A ladder of bounds on the lowest ¹Σ⁺, ³Σ⁺ and ³Π levels of BeLiHe⁷⁺ (line with spacings R and 3R/2, R = 0.8 bohr)

Two electrons move in the continuum around fixed nuclei: Li, He and Be lie on a line in that order, with spacings R and 3R/2, where R = 0.8. In atomic units Ĥ = h₁ + h₂ + 1/r₁₂, with h = −∇²/2 − 3/r_Li − 2/r_He − 4/r_Be. Energies omit the nuclear repulsion, 6/0.8 + 8/1.2 + 12/2 ≈ 20.167. The point group is C∞v, of whose rotations about the z axis only multiples of 45° are used to sort the states. In each of the sectors ¹Σ⁺ (totally symmetric), ³Σ⁺ and ³Π (transforming like x), the levels are E₀ ≤ E₁ ≤ …, with each multiplet counted once. Enclose E₀.

Bounds are rounded outwards (lower ones and ρ down, upper ones up). Percentage gaps come from the printed numbers.

The simplest bound unites the centres. With the hydrogen-like g_A = −∇²/2 − 9/r_A, h = (1/3)g_Li + (2/9)g_He + (4/9)g_Be, so dropping the repulsion and filling each g's shells gives at least −81 for singlets (1s²) and −50.625 for triplets (1s 2s). The states of h below −1.96 are counted by the eigenvalues above 1 of its Birman–Schwinger kernel. Expanding that in 1950 Sturmians, with a bound on the rest, shows that eigenvalue number 29 is at most 0.98, so there are only 28: 10×σ + 5×π + 3×δ + φ. Gaussian orbitals |i⟩ approximate those, and 5×σ + 3×π + δ more allow for correlation. Bounds on their residuals prove h ≥ Σ eᵢ|i⟩⟨i| − 1.96(1 − P), where P projects on all 41. These are the main ones used below, with their radius about the centre of charge, their mean inverse distance from each kind of centre (which shows where they sit) and their e:

orbital | √⟨r²⟩ | ⟨1/r_Li⟩ | ⟨1/r_He⟩ | ⟨1/r_Be⟩ | e
1σ | 0.986 | 0.53 | 0.90 | 3.89 | −11.234
2σ | 0.970 | 2.51 | 1.84 | 0.69 | −9.520
3σ | 0.958 | 1.76 | 1.85 | 0.97 | −6.941
1π | 1.19 | 0.77 | 1.01 | 0.88 | −5.269
4σ | 1.6 | 0.63 | 0.87 | 0.87 | −4.363
2π | 1.5 | 0.82 | 0.82 | 0.86 | −4.245
3π | 2.2 | 0.56 | 0.65 | 0.55 | −2.936

¹Σ⁺ has 15·16/2 (σ⊗σ) + 8·9/2 (π⊗π) + 4·5/2 (δ⊗δ) + 1·2/2 (φ⊗φ) = 167 configurations. ³Σ⁺ has 15·14/2 (σ⊗σ) + 8·7/2 (π⊗π) + 4·3/2 (δ⊗δ) = 139 configurations. ³Π has 15·8 (σ⊗π) + 8·4 (π⊗δ) + 4·1 (δ⊗φ) = 156 configurations. Without repulsion a configuration has its bare energy, the sum of its e. A state with an electron outside P is only known to lie above −11.234 − 1.96 = −13.194, a ceiling on every bound from these orbitals. Bazley's projection restores part of the repulsion: by Cauchy–Schwarz, 1/r₁₂ is at least the operator that is (Q r₁₂ Q)⁻¹ on a set Q of configurations and 0 elsewhere, so that replacement lowers every level.

Alone in Q, a configuration is lifted by 1/⟨r₁₂⟩, which is less than its true ⟨1/r₁₂⟩, while the others stay at their bare energies. The lowest few are:

sector | configuration | bare | ⟨r₁₂⟩ | bare + 1/⟨r₁₂⟩ | ⟨1/r₁₂⟩
¹Σ⁺ | (1σ)² | −11.234 − 11.234 = −22.468 | 0.5804 | −20.75 | 2.41
¹Σ⁺ | 1σ 2σ | −11.234 − 9.520 = −20.754 | 1.678 | −20.16 | 0.735
¹Σ⁺ | (2σ)² | −9.520 − 9.520 = −19.040 | 0.8089 | −17.80 | 1.70
¹Σ⁺ | 1σ 3σ | −11.234 − 6.941 = −18.175 | 1.426 | −17.47 | 1.00
³Σ⁺ | 1σ 2σ | −11.234 − 9.520 = −20.754 | 1.740 | −20.18 | 0.628
³Σ⁺ | 1σ 3σ | −11.234 − 6.941 = −18.175 | 1.488 | −17.50 | 0.811
³Σ⁺ | 2σ 3σ | −9.520 − 6.941 = −16.461 | 1.211 | −15.64 | 0.972
³Σ⁺ | 1σ 4σ | −11.234 − 4.363 = −15.597 | 1.654 | −14.99 | 0.718
³Π | 1σ 1π | −11.234 − 5.269 = −16.503 | 1.430 | −15.80 | 0.831
³Π | 1σ 2π | −11.234 − 4.245 = −15.479 | 1.639 | −14.87 | 0.778
³Π | 2σ 1π | −9.520 − 5.269 = −14.789 | 1.496 | −14.12 | 0.784
³Π | 1σ 3π | −11.234 − 2.936 = −14.170 | 2.245 | −13.72 | 0.552

With Q made of all configurations of the lowest orbitals (42 s in all), each sector's first two levels are bounded as follows:

orbitals | size of Q in ¹Σ⁺ | E₀ ≥ | E₁ ≥ | size of Q in ³Σ⁺ | E₀ ≥ | E₁ ≥ | size of Q in ³Π | E₀ ≥ | E₁ ≥
1 | 1 | −20.754 | −20.745 | 0 | −20.754 | −18.175 | 0 | −16.503 | −15.479
2 | 3 | −20.744 | −20.087 | 1 | −20.180 | −18.175 | 0 | −16.503 | −15.479
3 | 6 | −20.729 | −20.035 | 3 | −20.153 | −17.463 | 0 | −16.503 | −15.479
5 | 7 | −20.727 | −20.035 | 3 | −20.153 | −17.463 | 3 | −15.804 | −15.479
8 | 13 | −20.700 | −20.030 | 7 | −20.152 | −17.461 | 8 | −15.783 | −14.803
12 | 25 | −20.678 | −20.020 | 16 | −20.147 | −17.429 | 14 | −15.780 | −14.800
18 | 47 | −20.668 | −20.016 | 34 | −20.146 | −17.421 | 36 | −15.767 | −14.779
28 | 77 | −20.659 | −20.012 | 58 | −20.145 | −17.415 | 68 | −15.764 | −14.764
34 | 113 | −20.640 | −20.005 | 90 | −20.144 | −17.402 | 108 | −15.753 | −14.753
41 | 167 | −20.536 | −19.947 | 139 | −20.140 | −17.387 | 156 | −15.743 | −14.727

For a normalized ψ of K symmetrized correlated Gaussians, λ = ⟨Ĥ⟩ is an upper bound and r = (Ĥ − λ)ψ is the residual. If λ < ρ ≤ E₁, then (Ĥ − E₀)(Ĥ − ρ) ≥ 0, which gives Temple's E₀ ≥ λ − ‖r‖²/(ρ − λ). Even with half its kinetic energy, h is certified to stay above −23. So with T the electrons' kinetic energy and any s > 0, Ĥ + c ≥ (T + s)/2 for c = 46 + s/2. Dividing the product by Ĥ + c discounts the residual's short wavelengths, and gives the weighted bound E₀ ≥ λ − μ(ρ + c)/(ρ − λ) for a certified μ ≥ 2⟨r|(T + s)⁻¹|r⟩. Both norms are rounded up far enough to cover the rounding of λ.

¹Σ⁺ has ρ = −19.947, s = 10 and c = 51:

K | λ | ‖r‖² | μ | Temple's bound | weighted bound | seconds
4 | −20.031 | 83.2 | 0.363 | −1010.6 | −154.225 | 0.2
8 | −20.247 | 71.4 | 0.313 | −258.3 | −52.646 | 0.5
16 | −20.383 | 40.8 | 0.0854 | −114.0 | −26.466 | 1.1
32 | −20.420 | 23.3 | 0.0174 | −69.7 | −21.563 | 2.2
64 | −20.427 | 9.91 | 0.00205 | −41.1 | −20.560 | 5.2
128 | −20.4279 | 3.88 | 0.000184 | −28.50 | −20.4398 | 15
256 | −20.42800 | 1.19 | 1.72×10⁻⁵ | −22.91 | −20.42912 | 51

In the last row ρ − λ = 0.48100, so the weighted bound subtracts 1.72×10⁻⁵·31.053/0.48100 ≤ 0.00112.

³Σ⁺ has ρ = −17.387, s = 10 and c = 51:

K | λ | ‖r‖² | μ | Temple's bound | weighted bound | seconds
4 | −19.756 | 73.9 | 0.526 | −51.0 | −27.220 | 0.2
8 | −20.022 | 53.2 | 0.197 | −40.3 | −22.536 | 0.5
16 | −20.110 | 36.3 | 0.0488 | −33.5 | −20.713 | 1.1
32 | −20.1290 | 15.9 | 0.00740 | −25.93 | −20.2198 | 2.2
64 | −20.1319 | 7.39 | 0.000862 | −22.83 | −20.1425 | 5.4
128 | −20.132250 | 2.42 | 7.26×10⁻⁵ | −21.014 | −20.133139 | 15
256 | −20.132275 | 0.982 | 9.31×10⁻⁶ | −20.490 | −20.132389 | 51

In the last row ρ − λ = 2.745275, so the weighted bound subtracts 9.31×10⁻⁶·33.613/2.745275 ≤ 0.000114.

³Π has ρ = −14.727, s = 10 and c = 51 (its Gaussians also reach ³Φ, which Bazley's bound puts above −13.194):

K | λ | ‖r‖² | μ | Temple's bound | weighted bound | seconds
4 | −15.531 | 52.1 | 0.219 | −80.4 | −25.412 | 0.3
8 | −15.662 | 38.9 | 0.104 | −57.3 | −19.697 | 0.7
16 | −15.715 | 22.6 | 0.0289 | −38.6 | −16.777 | 1.6
32 | −15.729 | 10.4 | 0.00591 | −26.2 | −15.943 | 3.7
64 | −15.7321 | 5.21 | 0.00111 | −20.92 | −15.7722 | 8.8
128 | −15.73253 | 2.10 | 0.000185 | −17.83 | −15.73921 | 25
256 | −15.73259 | 1.01 | 4.57×10⁻⁵ | −16.74 | −15.73424 | 81

In the last row ρ − λ = 1.00559, so the weighted bound subtracts 4.57×10⁻⁵·36.273/1.00559 ≤ 0.00165.

Here are the lower bounds together. In brackets is each one's gap to the best upper bound, relative to the ionization energy (the ion's ground energy, from a separate trial function, less this level's upper bound: −11.233 + 20.428 = 9.195 for ¹Σ⁺, −11.233 + 20.132 = 8.899 for ³Σ⁺, −11.233 + 15.732 = 4.499 for ³Π).

method | ¹Σ⁺ | ³Σ⁺ | ³Π
united centres | −81 (659%) | −50.625 (343%) | −50.625 (776%)
bare | −22.468 (22%) | −20.754 (7.0%) | −16.503 (17%)
Bazley, one configuration | −20.754 (3.5%) | −20.180 (0.54%) | −15.804 (1.6%)
Bazley, 41 orbitals | −20.536 (1.2%) | −20.140 (0.087%) | −15.743 (0.23%)
Temple | −22.91 (27%) | −20.490 (4.0%) | −16.74 (22%)
weighted | −20.42912 (0.012%) | −20.132389 (0.0013%) | −15.73424 (0.037%)
E₀ ∈ | [−20.42912, −20.42800] | [−20.132389, −20.132275] | [−15.73424, −15.73259]

³Σ⁺ − ¹Σ⁺ is in [0.295611, 0.296845], and the first row whose bound on ³Σ⁺ proves that order is "Bazley, one configuration". ³Π − ¹Σ⁺ is in [4.69376, 4.69653], and the first row whose bound on ³Π proves that order is "bare". Adding at least 20.166 for the centres puts ¹Σ⁺ above −0.264, at least 13.333 above separated ground-state Be²⁺ + Li³⁺ + He²⁺ (at most −(4 − 5/16)² ≤ −13.597, by a screened 1s² trial function). Adding at least 20.166 for the centres puts ³Σ⁺ above 0.033, at least 12.533 above separated ground-state Be³⁺ + Li²⁺ + He²⁺ (−8 − 9/2 = −12.5). The lowest triplet is ³Σ⁺, as the same methods give ³Π ≥ −15.73424, ³Δ ≥ −13.955 and at least −13.194 in every other sector. The last trial functions have these means, which are not bounds (Σ runs over the electrons, and equivalent centres are averaged):

state | kinetic energy | r₁₂ | 1/r₁₂ | Σ1/r_Li | Σ1/r_He | Σ1/r_Be
¹Σ⁺ | 11.918 | 1.18 | 1.340 | 1.967 | 2.400 | 5.746
³Σ⁺ | 12.273 | 1.79 | 0.605 | 3.143 | 2.648 | 4.571
³Π | 10.060 | 1.63 | 0.711 | 1.389 | 1.920 | 4.624